Density-matrix conditions for a wheel with 7 spokes in the Hubbard model

The eight sites have one orbital each, and the 14 bonds are 1–2–…–8, 1–7, 1–8, 2–8, 3–8, 4–8, 5–8 and 6–8. The Hamiltonian is H = −t Σ hᵢⱼ + U Σ nᵢ↑nᵢ↓, where hᵢⱼ = Σσ (c†ᵢσ cⱼσ + h.c.) hops along a bond. Here t = −1 and U = 2, so energies are in units of |t|.

We bound E₀, the lowest energy of this finite lattice model with eight electrons and any spin, by minimizing ⟨H⟩ under conditions that every two-electron density matrix obeys. The dual solutions are verified in interval arithmetic.

Bounds are rounded outwards (lower ones down, upper ones up). Gaps, gains and their percentages come from the printed numbers.

The one-electron levels are −1.828, −1.802 (twice), −0.445 (twice), 1.247 (twice) and 3.828, so eight free electrons leave an open shell, with two in the two orbitals at −0.445. The best determinant found, with Sᶻ = 1, gives E₀ ≤ −7.988 and a Lanczos vector of spin 1 over 4900 determinants gives E₀ ≤ −8.326, a correlation energy of 0.338.

Averaged over spin rotations and the 14 permutations of the sites that preserve H, the one- and two-electron density matrices have 109 distinct entries, which fix ⟨H⟩ and are tied by ⟨Σnᵢ⟩ = 8 and ⟨c†c(Σnᵢ − 8)⟩ = 0. Condition D asks for ⟨A†A⟩ ≥ 0 for every combination A of products cc, which gives blocks of 36 singlet and 28 triplet pairs. Alone, it lets all 28 electron pairs take the ground state of two electrons with the one-body terms divided by 7. That energy is at least −0.4794 for a singlet and −0.5187 for a triplet, so E₀ ≥ 28×(−0.5187) = −14.5236. This puts 4.00 electrons in one orbital.

Q does the same for c†c†, and G for c†c less a constant, with 64 charge and 64 spin operators. T1 and T2 ask for ⟨A†A + AA†⟩ ≥ 0 with A made of ccc or of c†cc, in which three-electron terms cancel; T2 has 512 spin-½ and 224 spin-3/2 operators. Symmetry splits the blocks further.

conditions | largest block | seconds | E₀ ≥ | gap/correlation energy
DQ | 21 | 0.08 | −9.270 | 279%
DG | 34 | 0.2 | −8.697 | 110%
DQG | 34 | 0.2 | −8.638 | 92%
DQG + T1 | 85 | 0.6 | −8.476 | 44%
DQG + T2 terms within a bond | 50 | 0.2 | −8.638 | 92%
DQG + T2 terms on any two sites | 92 | 0.4 | −8.604 | 82%
DQG + T1 + T2 | 260 | 7.5 | −8.426 | 30%

The optima found violate the missing conditions by these lowest eigenvalues, for A with a unit vector of coefficients over distinct products of spin orbitals.

optimum | Q (singlet, triplet) | G (charge, spin) | T1 (spin ½, 3/2) | T2 (spin ½, 3/2)
D | −3.0, −1.0 | −9.0, −1.8 | −3.0, −1.0 | −9.7, −2.7
DQ | imposed | −0.17, −0.14 | −0.086, −0.032 | −0.24, −0.17
DG | −0.075, −0.014 | imposed | −0.082, −0.023 | −0.10, −0.031
DQG | imposed | imposed | −0.028, −0.0082 | −0.045, −0.026
DQG + T1 | imposed | imposed | imposed | −0.0084, −0.0073

A most violated T2 operator at the DQG optimum has 0.1%, 53.7% and 46.2% of its weight on one, two and three sites. Of the 0.212 that T1 and T2 gain together, T1 alone brings 76% and T2 within bonds 0%. Taking one block out of DQG lowers its unrounded bound by 0.188 for G's spin block, 0.060 for D's singlets, 0.045 for Q's singlets, 0.034 for G's charge block, 0.004 for D's triplets and 0.003 for Q's triplets. Some of the uncertified optimal moments compare with the symmetry-averaged trial state's as follows.

moment | DQ | DQG | all five | trial state
⟨n₁⟩ | 0.966 | 0.963 | 0.961 | 0.959
⟨n₈⟩ | 1.238 | 1.258 | 1.271 | 1.287
⟨n₁↑n₁↓⟩ | 0.085 | 0.131 | 0.151 | 0.163
⟨n₈↑n₈↓⟩ | 0.280 | 0.338 | 0.369 | 0.392
⟨h₁₂⟩ | −0.887 | −0.896 | −0.909 | −0.917
⟨h₁₈⟩ | −0.687 | −0.696 | −0.702 | −0.709
⟨S₁·S₂⟩ | −0.192 | −0.105 | −0.103 | −0.091
⟨S₁·S₈⟩ | −0.130 | −0.073 | −0.068 | −0.060
natural occupation 3 | 1.935 | 1.938 | 1.949 | 1.958
natural occupation 4 | 1.006 | 1.006 | 1.007 | 1.001
natural occupation 5 | 1.006 | 1.006 | 1.007 | 1.001
natural occupation 6 | 0.065 | 0.064 | 0.052 | 0.042

As the electron number N varies, the first three rungs give these lower bounds.

N | best determinant | trial spin | E₀ ≤ | DQ | DG | DQG | last gap/correlation energy
4 | −6.612 | 1 | −6.772 | −6.952 | −6.885 | −6.834 | 39%
5 | −7.720 | 1/2 | −8.017 | −8.372 | −8.115 | −8.078 | 21%
6 | −8.438 | 0 | −8.834 | −9.416 | −8.951 | −8.929 | 24%
7 | −8.230 | 1/2 | −8.613 | −9.477 | −8.968 | −8.916 | 79%
8 | −7.988 | 1 | −8.326 | −9.270 | −8.697 | −8.638 | 92%
9 | −7.242 | 1/2 | −7.630 | −8.563 | −8.006 | −7.921 | 75%
10 | −6.389 | 0 | −6.733 | −7.352 | −6.937 | −6.820 | 25%